Classical Heisenberg spins on the rectangular lattice, with J₁, J₂, J₄ and J₅

The infinite rectangular lattice consists of the integer points (x, y), with metric R² = x² + 2y². Each site has a classical unit vector S in three dimensions, and H = Σ J Sᵢ·Sⱼ, counting each pair once, with couplings labelled by symmetry class.

class | R² | example | pairs per site
1 | 1 | (0,0) to (1,0) | 1
2 | 2 | (0,0) to (0,1) | 1
4 | 4 | (0,0) to (2,0) | 1
5 | 6 | (0,0) to (2,1) | 2

Bound the ground-state energy per site, E₀, for (J₁, J₂, J₄, J₅) = (6, 3, 3, −1), (6, 1, 1, −2), (6, −2, −2, 1) and (10, 10, 3, 10).

Decimal bounds are rounded outwards (lower ones down, upper ones up). The field that saturates the spins is rounded up, and gaps come from the printed bounds.

The Luttinger–Tisza method relaxes |S| = 1 on every site to ⟨|S|²⟩ = 1 on average. The energy is then a quadratic form in Fourier modes, so E₀ ≥ min λ(k), where λ is Λ = ½ Σ J e^(ik·r), summed over the separations r. Here k·r = ux + vy.
Λ = J₁ cos u + J₂ cos v + J₄ cos 2u + 2J₅ cos 2u cos v

Symmetric points of the zone give:
k₁ = (0°, 0°): J₁ + J₂ + J₄ + 2J₅
k₂ = (180°, 0°): J₂ + J₄ + 2J₅ − J₁
k₃ = (0°, 180°): J₁ − J₂ + J₄ − 2J₅
k₄ = (180°, 180°): J₄ − J₁ − J₂ − 2J₅

For (6, 3, 3, −1), in terms of each class's mean C = ⟨Sᵢ·Sⱼ⟩, the energy per site is E = 6C₁ + 3C₂ + 3C₄ − 2C₅ ≥ −14. A squared sum of the spins a, b, c, … of a cluster is never negative, and averaging it over the cluster's symmetry images constrains these means. Brackets give the classes of its pairs. Elaborate squares can do better than simple ones, but are listed only where they match the best bound from λ.
On the straight row a (0,0), b (1,0), c (2,0) [ab, bc in class 1; ac in 4], L₁ = ⟨|a + b + c|²⟩ = 3 + 4C₁ + 2C₄ ≥ 0. So E + 19/2 = (3/2)L₁ + 3(1 + C₂) + 2(1 − C₅) ≥ 0.
In floating point, λ = 10, −2, 8, −4 at the symmetric points. A numerical search suggests the line k = (q, 180°). Along it, with t = cos q, λ = 10t² + 6t − 8, which is least at t = −3/10, where it is −89/10. The least found is −89/10, at k = (107.5°, 180°). A grid of N steps along each reciprocal period misses at most B(2π/N)²/8, where B sums bounds on Λ's second derivatives in those phases. With B = 31, the grids N = 8, 64, 8192 (refined only where needed, in interval arithmetic) have the least λ = −8, −8.8991, −8.9000, and so prove E₀ ≥ −10.4, −8.937, −8.9001.
Coplanar spins at azimuth k·r on the site at r, with k = (107.5°, 180°), all at polar angle 90° (as whenever none is given), have C = (−0.300706, −1, −0.819152, 0.819152) and E ≤ −8.8999. So −8.9001 ≤ E₀ ≤ −8.8999. Relative to the size of the upper bound, the gaps were 57% (bonds), 6.7% (squares) and 0.0022% (Luttinger–Tisza, all from the grid and rounding). The lower bound used only ⟨|S|²⟩ = 1, so it holds for every mode. The uniform mode has eigenvalue 10, so at magnetization M, E ≥ −8.9001 + 18.9001M², and a field h ≥ 37.81, which adds −hM, saturates the spins.

For (6, 1, 1, −2), E = 6C₁ + C₂ + C₄ − 4C₅ ≥ −12.
On the rectangle a (0,0), b (2,0), c (0,1), d (2,1) [ac, bd in 2; ab, cd in 4; ad, bc in 5], ⟨|a − b + c − d|²⟩ = 4 + 4C₂ − 4C₄ − 4C₅, so L₂ = 1 + C₂ − C₄ − C₅ ≥ 0.
On a (0,0), b (1,0), c (2,0), d (0,1), e (2,1) [ab, bc in 1; ad, ce in 2; bd, be in a further class 3, with R² = 3; ac, de in 4; ae, cd in 5], ⟨|2a + 2b + 2c − d − e|²⟩ = 14 + 16C₁ − 8C₂ + 10C₄ − 8C₅ − 8C₃, so 7 + 8C₁ − 4C₂ + 5C₄ − 4C₅ − 4C₃ ≥ 0. On a (0,0), b (1,0), c (2,0), d (0,1), e (1,1), f (2,1) [ab, bc, de, ef in 1; ad, be, cf in 2; ae, bd, bf, ce in 3; ac, df in 4; af, cd in 5], ⟨|a + 2b + c + d + 2e + f|²⟩ = 12 + 16C₁ + 12C₂ + 4C₄ + 4C₅ + 16C₃, so 3 + 4C₁ + 3C₂ + C₄ + C₅ + 4C₃ ≥ 0. Adding these two cancels C₃ and leaves L₃ = 10 + 12C₁ − C₂ + 6C₄ − 3C₅ ≥ 0. So E + 8 = (7/5)L₂ + (2/5)L₃ + (6/5)(1 + C₁) + (7/5)(1 − C₅) ≥ 0.
Here λ = 4, −8, 10, −2 at the symmetric points. The least found is −8, at k₂.
Collinear spins with k = (180°, 0°) have C = (−1, 1, 1, 1) and E = −8. So E₀ = −8. The gaps were 50% (bonds) and 0 (squares).

For (6, −2, −2, 1), E = 6C₁ − 2C₂ − 2C₄ + 2C₅ ≥ −12.
On the sites of L₂, ⟨|a − b − c + d|²⟩ = 4 − 4C₂ − 4C₄ + 4C₅, so L₄ = 1 − C₂ − C₄ + C₅ ≥ 0. So E + 8 = 2L₄ + 6(1 + C₁) ≥ 0.
Here λ = 4, −8, 4, −8 at the symmetric points. The least found is −8, at k₂ and k₄.
Collinear spins with k = (180°, 180°) have C = (−1, −1, 1, −1) and E = −8. So E₀ = −8. The gaps were 50% (bonds) and 0 (squares).

For (10, 10, 3, 10), E = 10C₁ + 10C₂ + 3C₄ + 20C₅ ≥ −43.
On (0,0), (2,0), (0,1) [ac in 2; ab in 4; bc in 5], ⟨|a + b + 2c|²⟩ = 6 + 4C₂ + 2C₄ + 4C₅, so L₅ = 3 + 2C₂ + C₄ + 2C₅ ≥ 0. So E + 37 = 3L₅ + 10(1 + C₁) + 4(1 + C₂) + 14(1 + C₅) ≥ 0.
Here λ = 43, 23, −17, −37 at the symmetric points. The least found is −37, at k₄.
Collinear spins with k = (180°, 180°) have C = (−1, −1, 1, −1) and E = −37. So E₀ = −37. The gaps were 16% (bonds) and 0 (squares).